Raising a lower bound a few operators at a time: 6 electrons in 6 orbitals of the molecule C=C=CNCC with its C3–N bond stretched to 2.40 Å

The molecule C₅H₉N (SMILES C=C=CNCC, with its heavy atoms numbered from the left), with its C3–N bond stretched from 1.40 to 2.40 Å. Bond lengths in Å: C2–C3 1.30; C3–H9 1.08. We keep 6 electrons in 6 atom-centred combinations of RHF/6-31G orbitals, and freeze the other 40. They are 1 = sp(C3→H9), 2 = s(H9), 3 = p(C2), 4 = p(C3), 5 = sp(C3→N), 6 = p(N→C3).

Let a_p and b_p remove an up and a down electron from orbital p, and E_pq = a_p†a_q + b_p†b_q. Then H = Σ h_pq E_pq + ½ Σ (pq|rs) (E_pq E_rs − δ_qr E_ps) is defined by these rounded integrals, with h_pq = h_qp and (pq|rs) = (qp|rs) = (rs|pq). Any others are set to zero. That can drop small repulsion integrals, apart from their mean field, which we add to h. With that and the rounding, this H is only a model of the active space. Energies are in millihartree.
h11 = −2660, h22 = −1975, h33 = −1686, h44 = −2360, h55 = −2381, h66 = −1600, h12 = −416, h13 = 1, h15 = −70, h16 = −1, h23 = −1, h24 = 1, h25 = 27, h26 = −12, h34 = −138, h35 = −3, h36 = −2, h46 = 1, h56 = −71
(11|11) = 820, (11|22) = 499, (11|33) = 315, (11|44) = 614, (11|55) = 566, (11|66) = 239, (22|22) = 819, (22|33) = 233, (22|44) = 374, (22|55) = 338, (22|66) = 184, (33|33) = 633, (33|44) = 338, (33|55) = 310, (33|66) = 180, (44|44) = 607, (44|55) = 531, (44|66) = 239, (55|55) = 615, (55|66) = 298, (66|66) = 673
(12|12) = 12, (13|13) = 2, (14|14) = 79, (15|15) = 55, (24|24) = 4, (25|25) = 9, (34|34) = 6, (35|35) = 2, (45|45) = 43, (56|56) = 7
(11|12) = 2, (11|16) = 3, (11|26) = −2, (11|34) = −19, (11|45) = 2, (11|56) = −20, (22|12) = 16, (22|15) = −10, (22|16) = 4, (22|25) = −39, (22|26) = −3, (22|34) = −6, (22|56) = −6, (33|12) = −3, (33|15) = −26, (33|25) = 9, (33|26) = −5, (33|34) = −12, (33|56) = −6, (44|12) = −9, (44|14) = 2, (44|25) = 12, (44|34) = −11, (44|45) = 3, (44|56) = −14, (55|12) = −13, (55|15) = 23, (55|25) = 23, (55|34) = −13, (55|45) = 2, (55|56) = −10, (66|15) = 19, (66|16) = −4, (66|25) = 10, (66|26) = 4, (66|34) = −3, (66|56) = −16
(12|25) = −4, (13|14) = −8, (13|45) = −4, (14|24) = 4, (14|35) = −5, (14|45) = 23, (15|16) = −5, (15|34) = −4, (15|56) = 2, (24|45) = 3, (35|45) = −3

E₀ is the lowest energy of this finite-basis H for 6 electrons with total spin 0. ⟨H⟩ is linear in the moments γ_pq = ⟨E_pq⟩ and Γ(pq|rs) = ⟨E_pq E_rs⟩ − δ_qr γ_ps, the spin-free one- and two-electron reduced density matrices (RDMs). As H is real, we can take the state to be real, with γ_pq = γ_qp and Γ(pq|rs) = Γ(rs|pq) = Γ(qp|sr). Minimizing ⟨H⟩ over all values of the moments that meet a chosen set of necessary conditions is a semidefinite program, and gives a lower bound (the variational 2-RDM method, or bootstrap).

Our operators are the excitations E_pq, the triplet excitations M_pq = √6 b_p†a_q, the singlet pairs S_pq = b_q a_p + b_p a_q, the triplet pairs T_pq = √6 a_q a_p, the hole pairs S† and T†, and c_p = √2 a_p and c†. The square roots only clear fractions. Averaging a state over all directions of its spin leaves γ and Γ unchanged, so we always do so, for trial states too. Then γ and Γ determine the averages of our operators' products. Normal ordering gives
⟨S_pq†S_rs⟩ = Γ(pr|qs) + Γ(ps|qr)
⟨T_pq†T_rs⟩ = Γ(pr|qs) − Γ(ps|qr)
For holes, add 2δ_pq w_rs + 2δ_rs w_pq − δ_ps w_rq − δ_rq w_ps to each Γ(pq|rs), where w = δ − γ.

The N-representability conditions that we impose are:
- Sum rules, two for the number of electrons and one for the total spin: Σ γ_pp = 6, Σ_r Γ(pq|rr) = 5γ_pq and Σ_r Γ(pr|rq) = −γ_pq.
- Box bounds: 0 ≤ γ_pp ≤ 2, 0 ≤ Γ(pp|qq) ≤ 4, and any other γ is within ±1 and Γ within ±2.
- ⟨A†A⟩ ≥ 0 for each single operator A above.
- The square O†O has ⟨O†O⟩ ≥ 0 for every real combination O of the operators in a chosen basis, so that their moment matrix ⟨A†B⟩ is positive semidefinite. It has a block for each type of operator, and the constant 1 counts as type E. Complete blocks give the P (S, T), Q (S†, T†) and G (E, M) conditions.

This H is small enough to diagonalize, so we do that first. To make a trial state, we take the main kets of the exact lowest state, and optimize and round their amplitudes. This trial state, which we don't normalize, gives an upper bound. In its kets, pq creates the singlet pair a_p†b_q† + a_q†b_p†, and pp creates a_p†b_p†.
ψ = 50|12 34 56⟩ + 48|11 34 56⟩ + 35|12 44 56⟩ + 34|22 34 56⟩ + 32|11 33 56⟩ + 32|11 44 56⟩ + 29|11 34 66⟩ + 29|12 33 56⟩ + 26|12 34 66⟩ + 26|22 44 56⟩ + 23|11 44 66⟩ + 23|12 34 55⟩ + 22|11 34 55⟩ + 22|12 44 66⟩ + 19|22 33 56⟩ + 17|11 33 55⟩ + 17|11 33 66⟩ + 17|12 33 55⟩ + 17|22 34 55⟩ + 16|12 44 55⟩ + 16|22 34 66⟩ + 15|22 44 66⟩ + 14|11 44 55⟩ + 14|12 33 66⟩ + 13|22 44 55⟩ + 12|22 33 55⟩ − 8|11 26 34⟩ + 8|22 33 66⟩ − 6|11 26 33⟩ − 6|11 26 44⟩ + 5|11 36 45⟩ + 5|12 36 45⟩ + 5|16 22 34⟩ + 4|16 22 44⟩ + 3|14 23 56⟩ + 3|16 22 33⟩ + 3|22 36 45⟩ − 2|11 25 34⟩
Its energy is U ≈ −8619.120, and its correlation energy, counted from the determinant of its most occupied natural orbitals, is 99. The orbitals hold 1.15, 0.86, 0.95, 1.05, 0.96 and 1.03 electrons. By the gap we mean U minus the lower bound, and by a gain or loss a rise or fall of the lower bound. We also solve with complete blocks beforehand, and use that bound and E₀ to judge our progress and decide when to stop.

We start with these operators in the basis:
Complete blocks: E, M
The bound is then −8644.48.

At each step we look for single operators or small groups that would rule out the current minimizer, and shortlist them, mainly by cheap estimates that use ψ. We try each candidate by solving again, and keep the one that raises the bound most per operator. Those that we show or work through are picked afterwards: the winner, and a sample that favours large gains and violations. Choices are made before rounding, and ties or very near ties are broken arbitrarily. Gains, losses and computed bounds follow from the rounded gaps, so a very small gain or loss shows as zero. Moments, matrix entries, weights and other diagnostics are each rounded from unrounded values, so they can disagree in the last digits, or show as zero when small. Numbers are computed in floating point unless they are called proved. Proved bounds are rounded outwards, and the windows between them come from the printed numbers, as do percentages. By the minimizer we mean the optimal moments, taken near their analytic centre if they aren't unique.

The dual solution is a certificate: it writes ⟨H⟩ as the bound plus nonnegative terms, such as weighted squares. A term's slack is its value in ψ, so the slacks add up to the gap and show where the bound, or ψ, falls short. In a tight certificate, an operator's square can therefore have a large weight only if the operator nearly annihilates ψ. A certificate's split into squares isn't unique, so squares that we quote in different places can come from different splits. If a square averages to −v at the minimizer, forcing it up to zero should raise the bound by about kv²/2, where k is its stiffness. A new operator often gains more than that, since it allows other squares too. One extra solve gives the stiffness of every square: 1/k = gᵀ(∇²Φ)⁻¹g, where g is the gradient of that average with respect to the independent moments, and Φ = −μ Σ log det is the interior-point solver's barrier, summed over the blocks and scalar inequalities, at the central path's point with μ = gap/200.

Step 1. The gap is 25.36. We try 12 candidates, and show 10.
Slack in each block or other part of the certificate, leaving out any that rounds to zero: single operators 0.4, E 13.7, M 11.3.
(a) The minimizer has Γ(12|21) = 0.591 (0.55 in ψ; coefficient 12 in ⟨H⟩, counting every term with this moment), Γ(11|22) = 0.618, Γ(12|25) = −0.116, Γ(15|22) = 0.098, Γ(22|55) = 0.84 and Γ(25|52) = −0.41. For O = T12 + 0.2 T25,
⟨O†O⟩ = [Γ(11|22) − Γ(12|21)] + 0.04[Γ(22|55) − Γ(25|52)] + 0.4[Γ(12|25) − Γ(15|22)] = 0.0270 + 0.0500 − 0.0856 = −0.0086, against 0.011 in ψ.
Adding T12 and T25 would give the enlarged matrix the lowest eigenvalue −0.010, whose eigenvector's square has stiffness 5600, which suggests a gain of 0.28. They gain 0.35.
(b) The minimizer has γ15 = 0.080 (0.059 in ψ; coefficient −140 in ⟨H⟩) and γ55 = 0.967 (0.959 in ψ). For A = T56† and B = T16†,
⟨A†A⟩ = 6 − 3γ55 − 3γ66 + Γ(55|66) − Γ(56|65) = 0.025
⟨A†B⟩ = −3γ15 + Γ(15|66) − Γ(16|65) = −0.212, ⟨B†B⟩ = 6 − 3γ11 − 3γ66 + Γ(11|66) − Γ(16|61) = 1.24
So O = A + 0.2B has ⟨O†O⟩ = −0.010, against 0.017 in ψ.
Adding T16† and T56† would give eigenvalue −0.011 and stiffness 2000, so we expect 0.12. They gain 0.29.
(c) The minimizer has Γ(45|45) = −0.18 (0.00 in ψ; coefficient 43 in ⟨H⟩) and Γ(24|24) = −0.11 (0.00 in ψ; coefficient 4 in ⟨H⟩). For A = S44, B = S55, C = S34 and D = S22,
⟨A†A⟩ = 2Γ(44|44) = 0.69
⟨A†B⟩ = 2Γ(45|45) = −0.35, ⟨B†B⟩ = 2Γ(55|55) = 0.39
⟨A†C⟩ = 2Γ(34|44) = 0.97, ⟨B†C⟩ = 2Γ(35|45) = −0.01, ⟨C†C⟩ = Γ(33|44) + Γ(34|43) = 1.40
⟨A†D⟩ = 2Γ(24|24) = −0.22, ⟨B†D⟩ = 2Γ(25|25) = −0.22, ⟨C†D⟩ = 2Γ(23|24) = −0.01, ⟨D†D⟩ = 2Γ(22|22) = 0.48
So O = A + 0.7B − 0.6C + 0.5D has ⟨O†O⟩ = −0.51, against 0.37 in ψ.
Adding S22, S34, S44 and S55 would give eigenvalue −0.25 and stiffness 130, so we expect 4.1. They gain 4.06.
Gains from other candidates: S33, S34 and S55 → 1.58; S11†, S34†, S44† and S55† → 3.90; S33†, S34† and S55† → 1.28; T12 and T15 → 0.26; T12, T16 and T25 → 0.45; T16†, T46† and T56† → 0.34; T26† and T56† → 0.26.
We keep S22, S34, S44 and S55. The operator S34 − 0.9 S44 takes an electron from the antibonding combination of p(C2) and p(C3), φ3 − 0.9φ4 (where φ_p is orbital p), which holds only 0.07 electrons. So its square averages to only 0.14 in ψ, against 1.3 for S34 alone. The new certificate has S34 in the square of S44 − 0.7 S34 + 0.2 S22 + 0.13 S55, with weight 46.

Step 2. The gap is 21.30. We try 23 candidates.
The off-diagonal moments that lower the minimizer's energy most, relative to ψ, are Γ(15|15) = −0.11 (0.00 in ψ; coefficient 55 in ⟨H⟩), Γ(14|14) = −0.08 (0.00 in ψ; coefficient 79 in ⟨H⟩), γ15 = 0.083 (0.059 in ψ; coefficient −140 in ⟨H⟩) and Γ(45|45) = −0.05 (0.00 in ψ; coefficient 43 in ⟨H⟩).
As a check, we then solve for each operator not yet in block S, with these gains: S11 → 0.61; S12 → 2.33; S13 → 0.00; S14 → 0.00; S15 → 1.33; S16 → 0.73; S23 → 0.00; S24 → 0.01; S25 → 1.44; S26 → 0.79; S33 → 0.45; S35 → 0.05; S36 → 0.04; S45 → 0.06; S46 → 0.05; S56 → 2.22; S66 → 0.04.
The best of these is also the best of our candidates. We keep S12, which takes a singlet pair from sp(C3→H9) and s(H9). The operator S12 − 1.2 S22 takes an electron from the antibonding combination of sp(C3→H9) and s(H9), φ1 − 1.2φ2, which holds only 0.03 electrons. So its square averages to only 0.036 in ψ, against 1.1 for S12 alone. The new certificate has S12 in the square of S22 − 0.66 S12 + 0.09 S55 + 0.06 S34 + …, with weight 69.

Step 3. The gap is 18.97. We try 22 candidates, and show 9.
(a) The minimizer has Γ(14|14) = −0.06 (0.00 in ψ; coefficient 79 in ⟨H⟩) and Γ(13|14) = 0.028 (0.000 in ψ; coefficient −16 in ⟨H⟩). For A = S44, B = S11, C = S34 and D = S12,
⟨A†A⟩ = 2Γ(44|44) = 0.720
⟨A†B⟩ = 2Γ(14|14) = −0.118, ⟨B†B⟩ = 2Γ(11|11) = 1.136
⟨A†C⟩ = 2Γ(34|44) = 0.982, ⟨B†C⟩ = 2Γ(13|14) = 0.057, ⟨C†C⟩ = Γ(33|44) + Γ(34|43) = 1.367
⟨A†D⟩ = 2Γ(14|24) = −0.025, ⟨B†D⟩ = 2Γ(11|12) = 1.141, ⟨C†D⟩ = Γ(13|24) + Γ(14|23) = 0.117, ⟨D†D⟩ = Γ(11|22) + Γ(12|21) = 1.18
So O = A + 0.8B − 0.7C − 0.6D has ⟨O†O⟩ = −0.053, against 0.070 in ψ.
Adding S11 would give eigenvalue −0.031 and stiffness 1600, so we expect 0.77. It gains 1.27.
(b) The minimizer has Γ(45|45) = −0.06 (0.00 in ψ; coefficient 43 in ⟨H⟩) and Γ(44|44) = 0.360 (0.382 in ψ). For A = S44†, B = S34† and C = S55†,
⟨A†A⟩ = 4 − 4γ44 + 2Γ(44|44) = 0.539
⟨A†B⟩ = −2γ34 + 2Γ(34|44) = −0.854, ⟨B†B⟩ = 2 − γ33 − γ44 + Γ(33|44) + Γ(34|43) = 1.37
⟨A†C⟩ = 2Γ(45|45) = −0.12, ⟨B†C⟩ = 2Γ(35|45) = −0.11, ⟨C†C⟩ = 4 − 4γ55 + 2Γ(55|55) = 0.53
So O = A + 0.6B + 0.3C has ⟨O†O⟩ = −0.057, against 0.057 in ψ.
Adding S34†, S44† and S55† would give eigenvalue −0.039 and stiffness 330, so we expect 0.25. They gain 0.36.
Gains from other candidates: S11, S33 and S56 → 2.21; S15, S33 and S56 → 2.30; S56 → 0.81; S66 → 0.03; S11†, S12† and S55† → 0.98; T12 and T25 → 0.08; T26† and T56† → 0.11.
We keep S11, which takes a singlet pair from sp(C3→H9). The operator S11 − 1.2 S12 takes an electron from the antibonding combination of sp(C3→H9) and s(H9), φ1 − 1.2φ2, which holds only 0.03 electrons. So its square averages to only 0.072 in ψ, against 1.2 for S11 alone. The new certificate has S11 in the square of S12 − 0.91 S22 − 0.78 S44 − 0.5 S11 + …, with weight 36, and its cross terms with S11 supply 57 of the coefficient 79 of Γ(14|14) in ⟨H⟩.

Step 4. The gap is 17.70. We try 22 candidates, and show 9.
(a) The minimizer has γ55 = 0.964 (0.959 in ψ) and Γ(26|65) = −0.083 (−0.062 in ψ; coefficient 0 in ⟨H⟩). For A = T56† and B = T26†,
⟨A†A⟩ = 6 − 3γ55 − 3γ66 + Γ(55|66) − Γ(56|65) = 0.0280
⟨A†B⟩ = −3γ25 + Γ(25|66) − Γ(26|65) = 0.239, ⟨B†B⟩ = 6 − 3γ22 − 3γ66 + Γ(22|66) − Γ(26|62) = 1.65
So O = A − 0.14B has ⟨O†O⟩ = −0.0066, against 0.015 in ψ.
Adding T26† and T56† would give eigenvalue −0.0066 and stiffness 2000, so we expect 0.04. They gain 0.07.
(b) The minimizer has Γ(25|25) = −0.05 (0.00 in ψ; coefficient 9 in ⟨H⟩) and Γ(45|45) = −0.06 (0.00 in ψ; coefficient 43 in ⟨H⟩). For A = S55, B = S56, C = S22 and D = S44,
⟨A†A⟩ = 2Γ(55|55) = 0.390
⟨A†B⟩ = 2Γ(55|56) = 0.756, ⟨B†B⟩ = Γ(55|66) + Γ(56|65) = 1.54
⟨A†C⟩ = 2Γ(25|25) = −0.092, ⟨B†C⟩ = 2Γ(25|26) = 0.09, ⟨C†C⟩ = 2Γ(22|22) = 0.52
⟨A†D⟩ = 2Γ(45|45) = −0.12, ⟨B†D⟩ = 2Γ(45|46) = 0.07, ⟨C†D⟩ = 2Γ(24|24) = −0.06, ⟨D†D⟩ = 2Γ(44|44) = 0.73
So O = A − 0.5B + 0.3C + 0.2D has ⟨O†O⟩ = −0.056, against 0.084 in ψ.
Adding S56 would give eigenvalue −0.060 and stiffness 370, so we expect 0.67. It gains 0.65.
Gains from other candidates: S15 → 0.30; S16 → 0.09; S33 → 0.29; S33, S56 and S66 → 1.47; S35 → 0.09; S66 → 0.01; S11†, S12† and S55† → 0.97.
We keep S56, which takes a singlet pair from sp(C3→N) and p(N→C3). To see why S55 and S56 go together, note that S55|12 34 55⟩ = S56|12 34 56⟩. These kets have amplitudes 23 and 50 in ψ, so they cancel in S55 − 0.46 S56. Its square averages to 0.0051 in ψ, against 0.39 for S55 alone. The new certificate has S56 in the square of S55 − 0.49 S56 + 0.18 S11 + 0.17 S44 + …, with weight 24, and its cross terms with S56 supply −8.5 of the coefficient −10 of Γ(15|16) in ⟨H⟩.

Step 5. The gap is 17.05. We try 38 candidates, and show 4.
Slack by part: single operators 0.2, E 9.0, M 5.3, S 2.6.
Gains from some candidates: S33 → 0.29; S66 → 0.36; S15†, S55† and S56† → 0.02; T12, T34 and T56 → 0.15.
A larger group can help where its members can't. So when progress is slow, we may also add many of a block's operators at once, and repeatedly drop those that the certificate needs least. Of the groups along the way that are small enough for one step (never over 14) and keep over 15% of the gain that the pruning starts with, we take the one that gains most per operator. Blocks that are hardly violated or lack fewer than four operators are left out. A dash means that the operators added gain too little to be worth pruning, or that pruning left no such group.
block | lowest eigenvalue if complete | missing operators | gain from all | group left by pruning | its gain | per operator
S | −0.11 | 14 | 1.93 | S15, S33, S66 | 1.30 | 0.43
S† | −0.18 | 21 | 4.55 | S11†, S12†, S15†, S44†, S55†, S56† | 2.90 | 0.48
T | −0.028 | 15 | 0.52 | – | – | –
T† | −0.033 | 15 | 0.45 | – | – | –
We keep S11†, S12†, S15†, S44†, S55† and S56†.

Step 6. The gap is 14.15. We try 29 candidates, and show 9.
Terms with most slack, taking at most one from each block: the square of E14 + 0.92 E54 + 0.59 E41 − 0.45 E53 + … with weight 31 has 2.0; the square of S11† + 0.66 S12† + 0.49 S55† + 0.22 S15† + … with weight 49 has 1.8; the square of M55 + 0.95 M33 + 0.86 M66 + 0.75 M43 + … with weight 37 has 1.0.
(a) The minimizer has Γ(45|45) = −0.031 (0.000 in ψ; coefficient 43 in ⟨H⟩) and Γ(35|45) = −0.04 (0.00 in ψ; coefficient −6 in ⟨H⟩). For A = S44†, B = S55†, C = S34† and D = S56†,
⟨A†A⟩ = 4 − 4γ44 + 2Γ(44|44) = 0.552
⟨A†B⟩ = 2Γ(45|45) = −0.062, ⟨B†B⟩ = 4 − 4γ55 + 2Γ(55|55) = 0.536
⟨A†C⟩ = −2γ34 + 2Γ(34|44) = −0.855, ⟨B†C⟩ = 2Γ(35|45) = −0.089, ⟨C†C⟩ = 2 − γ33 − γ44 + Γ(33|44) + Γ(34|43) = 1.36
⟨A†D⟩ = 2Γ(45|46) = 0.040, ⟨B†D⟩ = −2γ56 + 2Γ(55|56) = −0.874, ⟨C†D⟩ = Γ(35|46) + Γ(36|45) = 0.08, ⟨D†D⟩ = 2 − γ55 − γ66 + Γ(55|66) + Γ(56|65) = 1.54
So O = A + 0.8B + 0.6C + 0.4D has ⟨O†O⟩ = −0.069, against 0.041 in ψ.
Adding S34† would give eigenvalue −0.050 and stiffness 310, so we expect 0.39. It gains 0.80.
(b) The minimizer has Γ(16|16) = −0.04 (0.00 in ψ; coefficient 0 in ⟨H⟩) and Γ(56|66) = 0.433 (0.438 in ψ; coefficient −32 in ⟨H⟩). For A = S66†, B = S56† and C = S11†,
⟨A†A⟩ = 4 − 4γ66 + 2Γ(66|66) = 0.3811
⟨A†B⟩ = −2γ56 + 2Γ(56|66) = −0.7696, ⟨B†B⟩ = 2 − γ55 − γ66 + Γ(55|66) + Γ(56|65) = 1.538
⟨A†C⟩ = 2Γ(16|16) = −0.070, ⟨B†C⟩ = 2Γ(15|16) = 0.053, ⟨C†C⟩ = 4 − 4γ11 + 2Γ(11|11) = 0.54
So O = A + 0.5B + 0.1C has ⟨O†O⟩ = −0.0073, against 0.0095 in ψ.
Adding S66† would give eigenvalue −0.032 and stiffness 100, so we expect 0.05. It gains 0.08.
Gains from other candidates: S15 → 0.25; S66 → 0.07; S22† → 0.22; S36† → 0.03; S45† → 0.08; T12 and T25 → 0.18; T26† and T56† → 0.15.
We keep S34†, which puts a singlet pair into p(C2) and p(C3). The operator S34† + 1.1 S44† puts an electron into the bonding combination of p(C2) and p(C3), φ3 + 1.1φ4, which already holds 1.93 electrons. So its square averages to only 0.12 in ψ, against 1.3 for S34† alone. The new certificate has S34† in the square of S11† + 0.66 S12† + 0.44 S44† + 0.2 S34† + …, with weight 40.

Step 7. The gap is 13.35. We try 48 candidates, and show 4.
Off the diagonal, the energy is lowered most by Γ(15|51) = −0.59 (−0.54 in ψ; coefficient 55 in ⟨H⟩), Γ(14|14) = −0.023 (0.000 in ψ; coefficient 79 in ⟨H⟩), γ15 = 0.070 (0.059 in ψ; coefficient −140 in ⟨H⟩) and Γ(14|45) = −0.065 (−0.033 in ψ; coefficient 46 in ⟨H⟩).
Gains from some candidates: S16† → 0.06; T12, T25, T34 and T56 → 0.89; T16† and T56† → 0.20; T26† and T56† → 0.28.
We again try pruning whole blocks.
block | lowest eigenvalue if complete | missing operators | gain from all | group left by pruning | its gain | per operator
S | −0.055 | 14 | 1.06 | S15, S33 | 0.38 | 0.19
S† | −0.063 | 14 | 0.85 | S22†, S66† | 0.39 | 0.20
T | −0.030 | 15 | 1.20 | T12, T25, T34, T56 | 0.89 | 0.22
T† | −0.035 | 15 | 1.00 | T12†, T16†, T34†, T56† | 0.56 | 0.14
We keep T12, T25, T34 and T56.

With 18 operators added, the bound is −8631.58 and the gap is 12.46. We stop here, because little is left to gain in this way.

To judge what completing one block would gain, we can add up kv²/2 over the negative eigenvectors that it would have at the last minimizer:
block | lowest eigenvalue | Σ kv²/2 | gain
S | −0.073 | 0.46 | 0.97
S† | −0.075 | 0.39 | 0.79
T | −0.013 | 0.13 | 0.31
T† | −0.011 | 0.14 | 0.42
Completing every block, which gives all of P, Q and G, would leave a gap of 10.61. Adding the T1 and T2 conditions as well, ⟨O†O + OO†⟩ ≥ 0 for every cubic O, would leave 3.95.

To see which of the first 6 choices still matter, we take each out of the final basis in turn:
operators | gain when added | loss if removed now
S22, S34, S44, S55 | 4.06 | 2.67
S12 | 2.33 | 1.95
S11 | 1.27 | 1.13
S56 | 0.65 | 0.65
S11†, S12†, S15†, S44†, S55†, S56† | 2.90 | 4.31
S34† | 0.80 | 0.90

The sum-of-squares certificate for the conditions that we chose, rounded to rational numbers and verified in exact arithmetic, proves E₀ ≥ −8631.59. These are some of its main squares:
weight | operator | slack
676 | E22 + 0.61 E11 + 0.52 E44 − 2.97 + … | 0.6
379 | E33 + 0.48 E44 + 0.36 E55 − 2.18 + … | 0.4
292 | E11 + 0.57 E44 + 0.5 E55 − 2.03 + … | 0.7
91 | E55 + 0.54 E44 + 0.52 E15 − 1.55 + … | 0.6
76 | M22 + 0.76 M33 + 0.69 M55 + 0.69 M66 + … | 0.6
31 | M55 + 0.8 M66 + 0.57 M33 + 0.52 M44 + … | 0.3
The sum E11 + E22 counts the electrons in sp(C3→H9) and s(H9) together, and that number fluctuates much less than its parts: its variance is 0.010 in ψ, against 0.41 for E22 alone.

With the trial state, we have proved −8631.59 ≤ E₀ ≤ −8619.12, a window of 12.47, or 13% of ψ's correlation energy. Our earlier diagonalization gave E₀ ≈ −8622.90, so the lower bound is off by 8.69 and the upper by 3.78.